A lower bound worked in full for H₃NO⁺, (5e, 4o)

The model geometry is C3v, with these bond lengths in Å: N–O 1.36; each N–H 1.04. Angle: H1–N–H2 109°. H is the Coulomb Hamiltonian of 5 electrons in the 4 natural orbitals of a ²A′ CASSCF/cc-pVDZ solution, with 6 inner orbitals (5 a′, 1 a″) kept full.

Orbitals (Cs labels; main atomic weights):
1 (a″): O 2p
2 (a′): σ(N–O); O 2p 53%, N 2p 40%
3 (a′): O 2p
4 (a′): σ*(N–O); O 2p 41%, N 2p 37%

With E_pq = Σ_σ a†_pσ a_qσ, and leaving out the constant energy of the nuclei and inner orbitals, H = Σ h_pq E_pq + ½ Σ (pq|rs)(E_pq E_rs − δ_qr E_ps). The integrals below, rounded to whole millihartrees (mEh), define this finite model, whose lower bounds say nothing about the continuum. Those not related to them by permutation symmetry are zero.
h₁₁ = −3428, h₂₂ = −3550, h₃₃ = −3482, h₄₄ = −2878, h₂₄ = −508
(11|11) = 768, (22|22) = 710, (33|33) = 807, (44|44) = 807, (11|22) = 587, (11|33) = 709, (11|44) = 634, (22|33) = 597, (22|44) = 736, (33|44) = 646
(12|12) = 23, (13|13) = 39, (14|14) = 30, (23|23) = 24, (24|24) = 226, (34|34) = 31
(11|24) = 173, (12|14) = 21, (22|24) = 12, (23|34) = 22, (24|33) = 183, (24|44) = 25

Enclose its lowest doublet energy E by a trial state and a certificate short enough to check.

Energy bounds are rounded outwards (lower ones down, upper ones up), and floors on eigenvalues and the certificate's constant are rounded down. Gaps come from the printed energies.

The determinant Φ with occupations |2210⟩ has E₀ = 2h₁₁ + 2h₂₂ + h₃₃ + (11|11) + (22|22) + 4(11|22) + 2(11|33) + 2(22|33) − 2(12|12) − (13|13) − (23|23) = −11109. These orthogonal functions have its spin:
E₄₂²Φ/2, with coupling to Φ (24|24) = 226, lies −2h₂₂ + 2h₄₄ − (22|22) + (44|44) − 4(11|22) + 4(11|44) − 2(22|33) + 2(33|44) + 2(12|12) − 2(14|14) + (23|23) − (34|34) = 1706 above it
E₃₂E₄₃Φ, with squared norm 2 and coupling to Φ −h₂₄ − 2(11|24) + (12|14) − (22|24) + 2(23|34) − (24|33) = 32
E₄₁²Φ/2, with coupling to Φ (14|14) = 30
On Φ and these, H − E₀ has the lower triangle [0; 226, 1706; 32, −47, 1507; 30, 23, 21, 1211]. The coefficients 1, −0.13, −0.02, −0.02 give E ≤ −11109 − 31.4294/1.0181 ≤ −11139.87. Full CI, which is numerically exact, gives E ≤ −11140.329, so the correlation energy E₀ − E is 31.329 mEh.

On 5 electrons, H is a sum over pairs of K = (h + h′)/4 + v, where h and h′ act on the pair's two electrons and v is their repulsion. A doublet has on average 4 singlet and 6 triplet pairs. Each costs at least K's lowest eigenvalue for its spin (the D condition). The normalized pair 11 has 2×(−3428)/4 + 768 = −946.0, and 12 has (−3428 − 3550)/4 + 587 ± 23. Here are K's blocks, as rounded lower triangles, each with a floor on its eigenvalues that was proved by exact elimination.
Singlet 11, 22, 24, 33, 44: [−946.0; 23.0, −1065.0; 29.7, −162.6, −645.0; 39.0, 24.0, 31.1, −934.0; 30.0, 226.0, −144.2, 31.0, −632.0] ≥ −1182.0
Singlet 12, 14: [−1134.5; 67.0, −912.5] ≥ −1153.2
Singlet 13: −979.5
Singlet 23, 34: [−1137.0; 78.0, −913.0] ≥ −1161.5
Triplet 12, 14: [−1180.5; 25.0, −972.5] ≥ −1183.5
Triplet 13: −1057.5
Triplet 23, 34: [−1185.0; −34.0, −975.0] ≥ −1190.4
Triplet 24: −1097.0
So E ≥ −4×1182.0 − 6×1190.4 = −11870.4, a gap of 2330% of the correlation energy.

Holes give the Q condition. The full shell has the Fock elements F₁₁ = −3428 + 768 + 2×587 − 23 + 2×709 − 39 + 2×634 − 30 = 1108, F₂₂ = −3550 + 710 + 2×587 − 23 + 2×597 − 24 + 2×736 − 226 = 727, F₃₃ = −3482 + 807 + 2×709 − 39 + 2×597 − 24 + 2×646 − 31 = 1135, F₄₄ = −2878 + 807 + 2×634 − 30 + 2×736 − 226 + 2×646 − 31 = 1674 and F₂₄ = 198, and the energy tr(h + F) = −8694. Its 3 holes have −F for h and the same repulsion, and form 1.5 singlet and 1.5 triplet pairs.
Singlet 11, 22, 24, 33, 44: [−340.0; 23.0, −17.0; 29.7, −123.0, −238.5; 39.0, 24.0, 31.1, −328.0; 30.0, 226.0, −104.7, 31.0, −867.0] ≥ −933.5
Singlet 12, 14: [−307.5; 95.0, −727.0] ≥ −747.6
Singlet 13: −373.5
Singlet 23, 34: [−310.0; 106.0, −727.5] ≥ −752.9
Triplet 12, 14: [−353.5; 53.0, −787.0] ≥ −793.4
Triplet 13: −451.5
Triplet 23, 34: [−358.0; −62.0, −789.5] ≥ −798.3
Triplet 24: −690.5
So E ≥ −8694 − 1.5×933.5 − 1.5×798.3 = −11291.7, a gap of 483%.

Subtracting squares first does better. Let γ_pq = ⟨E_pq⟩ and Γ_pq,rs = Σ_στ ⟨a†_pσ a†_qτ a_sτ a_rσ⟩ = Γ_qp,sr = Γ_rs,pq in a real state, so that ⟨H⟩ = Σ h_pq γ_pq + ½ Σ (pr|qs) Γ_pq,rs. ‖B‖² is ⟨B†B⟩ summed over any spin components, P†_pq = a†_p↑a†_q↓ + a†_q↑a†_p↓ (one term if p = q), and σ_pq = a†_p σ a_q with Pauli's matrices.
s₁ = ‖P†₂₄ + 0.13P†₃₃ + 0.11P†₁₁‖² = 2.029 − 0.0121γ₁₁ − γ₂₂ − 0.0169γ₃₃ − γ₄₄ + 0.00605Γ₁₁,₁₁ + Γ₂₄,₂₄ + Γ₂₄,₄₂ + 0.00845Γ₃₃,₃₃ + 0.22Γ₁₁,₂₄ + 0.0143Γ₁₁,₃₃ + 0.26Γ₂₄,₃₃
s₂ = ‖P†₂₂ − 0.74P†₂₄ + 0.12P†₄₄‖² = 2.1096 − 1.5476γ₂₂ − 0.562γ₄₄ + 1.6576γ₂₄ + 0.5Γ₂₂,₂₂ + 0.5476Γ₂₄,₂₄ + 0.5476Γ₂₄,₄₂ + 0.0072Γ₄₄,₄₄ − 1.48Γ₂₂,₂₄ + 0.12Γ₂₂,₄₄ − 0.1776Γ₂₄,₄₄
s₃ = ‖σ₂₄ − 0.13σ₄₂ − 0.06σ₁₁ − 0.05σ₃₃‖² = 0.0108γ₁₁ + 0.0507γ₂₂ + 0.0075γ₃₃ + 3γ₄₄ − 0.0108Γ₁₁,₁₁ − 0.006Γ₁₃,₁₃ − 0.012Γ₁₃,₃₁ − 2.0338Γ₂₄,₂₄ − 1.0169Γ₂₄,₄₂ − 0.0075Γ₃₃,₃₃ + 0.1044Γ₁₂,₁₄ + 0.2088Γ₁₂,₄₁ + 0.78Γ₂₂,₄₄ + 0.174Γ₂₃,₃₄ + 0.087Γ₂₃,₄₃
s₄ = ‖P†₃₃ + 0.98P†₁₁ + 0.44P†₂₂ + 0.16P†₄₄‖² = 2.1796 − 0.9604γ₁₁ − 0.1936γ₂₂ − γ₃₃ − 0.0256γ₄₄ + 0.4802Γ₁₁,₁₁ + 0.0968Γ₂₂,₂₂ + 0.5Γ₃₃,₃₃ + 0.0128Γ₄₄,₄₄ + 0.4312Γ₁₁,₂₂ + 0.98Γ₁₁,₃₃ + 0.1568Γ₁₁,₄₄ + 0.44Γ₂₂,₃₃ + 0.0704Γ₂₂,₄₄ + 0.16Γ₃₃,₄₄
s₅ = ‖P†₃₃ − 0.12P†₂₄ − 0.05P†₁₁‖² = 1.0313 − 0.0025γ₁₁ − 0.0144γ₂₂ − γ₃₃ − 0.0144γ₄₄ + 0.00125Γ₁₁,₁₁ + 0.0144Γ₂₄,₂₄ + 0.0144Γ₂₄,₄₂ + 0.5Γ₃₃,₃₃ + 0.012Γ₁₁,₂₄ − 0.05Γ₁₁,₃₃ − 0.24Γ₂₄,₃₃
s₆ = ‖P†₁₃‖² = 2 − γ₁₁ − γ₃₃ + Γ₁₃,₁₃ + Γ₁₃,₃₁
s₇ = ‖P†₁₁ − 0.99P†₃₃ + 0.1P†₄₄‖² = 1.9901 − γ₁₁ − 0.9801γ₃₃ − 0.01γ₄₄ + 0.5Γ₁₁,₁₁ + 0.49005Γ₃₃,₃₃ + 0.005Γ₄₄,₄₄ − 0.99Γ₁₁,₃₃ + 0.1Γ₁₁,₄₄ − 0.099Γ₃₃,₄₄
s₈ = ‖E₂₄ + 0.19E₃₃ + 0.13E₄₂ − 0.1E₁₁‖² = 0.01γ₁₁ + 0.0169γ₂₂ + 0.0361γ₃₃ + γ₄₄ + 0.01Γ₁₁,₁₁ − 0.038Γ₁₃,₁₃ + 1.0169Γ₂₄,₄₂ + 0.0361Γ₃₃,₃₃ − 0.226Γ₁₂,₁₄ + 0.26Γ₂₂,₄₄ + 0.4294Γ₂₃,₄₃

In ⟨H⟩ − 306.9s₁ − 183s₂ − 206s₃ − 47s₄ − 14.6s₅ − 18.8s₆ − 14s₇ − 26s₈, these coefficients change:
constant: −2.029×306.9 − 2.1096×183 − 2.1796×47 − 1.0313×14.6 − 2×18.8 − 1.9901×14 ≥ −1191.72
γ₁₁: −3428 + 0.0121×306.9 − 0.0108×206 + 0.9604×47 + 0.0025×14.6 + 18.8 + 14 − 0.01×26 ≈ −3348.8
γ₂₂: −3550 + 306.9 + 1.5476×183 − 0.0507×206 + 0.1936×47 + 0.0144×14.6 − 0.0169×26 ≈ −2961.46
γ₃₃: −3482 + 0.0169×306.9 − 0.0075×206 + 47 + 14.6 + 18.8 + 0.9801×14 − 0.0361×26 ≈ −3385.18
γ₄₄: −2878 + 306.9 + 0.562×183 − 3×206 + 0.0256×47 + 0.0144×14.6 + 0.01×14 − 26 ≈ −3110.7
γ₂₄: −1016 − 1.6576×183 ≈ −1319.34
Γ₁₁,₁₁: 384 − 0.00605×306.9 + 0.0108×206 − 0.4802×47 − 0.00125×14.6 − 0.5×14 − 0.01×26 ≈ 354.52
Γ₁₃,₁₃: 709 + 0.006×206 − 18.8 + 0.038×26 ≈ 692.42
Γ₁₃,₃₁: 39 + 0.012×206 − 18.8 ≈ 22.67
Γ₂₂,₂₂: 355 − 0.5×183 − 0.0968×47 ≈ 258.95
Γ₂₄,₂₄: 736 − 306.9 − 0.5476×183 + 2.0338×206 − 0.0144×14.6 ≈ 747.64
Γ₂₄,₄₂: 226 − 306.9 − 0.5476×183 + 1.0169×206 − 0.0144×14.6 − 1.0169×26 ≈ 1.72
Γ₃₃,₃₃: 403.5 − 0.00845×306.9 + 0.0075×206 − 0.5×47 − 0.5×14.6 − 0.49005×14 − 0.0361×26 ≈ 363.85
Γ₄₄,₄₄: 403.5 − 0.0072×183 − 0.0128×47 − 0.005×14 ≈ 401.51
Γ₁₁,₂₂: 23 − 0.4312×47 ≈ 2.73
Γ₁₁,₂₄: 42 − 0.22×306.9 − 0.012×14.6 ≈ −25.69
Γ₁₁,₃₃: 39 − 0.0143×306.9 − 0.98×47 + 0.05×14.6 + 0.99×14 ≈ 3.14
Γ₁₁,₄₄: 30 − 0.1568×47 − 0.1×14 ≈ 21.23
Γ₁₂,₁₄: 346 − 0.1044×206 + 0.226×26 ≈ 330.37
Γ₁₂,₄₁: 42 − 0.2088×206 ≈ −1.01
Γ₂₂,₂₄: 24 + 1.48×183 = 294.84
Γ₂₂,₃₃: 24 − 0.44×47 = 3.32
Γ₂₂,₄₄: 226 − 0.12×183 − 0.78×206 − 0.0704×47 − 0.26×26 ≈ 33.29
Γ₂₃,₃₄: 44 − 0.174×206 ≈ 8.16
Γ₂₃,₄₃: 366 − 0.087×206 − 0.4294×26 ≈ 336.91
Γ₂₄,₃₃: 44 − 0.26×306.9 + 0.24×14.6 = −32.29
Γ₂₄,₄₄: 50 + 0.1776×183 ≈ 82.5
Γ₃₃,₄₄: 31 − 0.16×47 + 0.099×14 ≈ 24.87
Sharing each, unrounded, among its equal moments gives new integrals, and a new K.
Singlet 11, 22, 24, 33, 44: [−965.36; 2.73, −962.83; −18.17, −24.75, −768.68; 3.14, 3.32, −22.83, −964.88; 21.23, 33.29, −174.89, 24.87, −752.33] ≥ −968.38
Singlet 12, 14: [−967.56; −0.24, −950.87] ≥ −967.57
Singlet 13: at least −968.40
Singlet 23, 34: [−965.66; 7.62, −946.97] ≥ −968.38
Triplet 12, 14: [−1013.56; 0.77, −1010.87] ≥ −1013.78
Triplet 13: at least −1013.75
Triplet 23, 34: [−1013.66; 0.54, −1008.97] ≥ −1013.73
Triplet 24: at least −772.13
So E ≥ −1191.72 − 4×968.40 − 6×1013.78 = −11148.00, a gap of 24%, and with the short trial state −11148.00 ≤ E ≤ −11139.87.

What each square buys, with the weights optimized afresh each time:
square | E ≥ with those up to it | E ≥ with all but it
s₁ | −11743 | −11566
s₂ | −11477 | −11546
s₃ | −11263.2 | −11468
s₄ | −11211.0 | −11200.3
s₅ | −11187.9 | −11161.8
s₆ | −11169.3 | −11166.7
s₇ | −11157.0 | −11160.9
s₈ | −11147.7 | −11157.0

A semidefinite program over all squares of aa, a†a† and a†a (DQG) certifies −11141.649 (a gap of 4.2%, in 0.03 s). Adding T1 and T2′, the sums of two squares of cubic operators whose three-electron terms cancel, gives −11140.330 (exact but for rounding).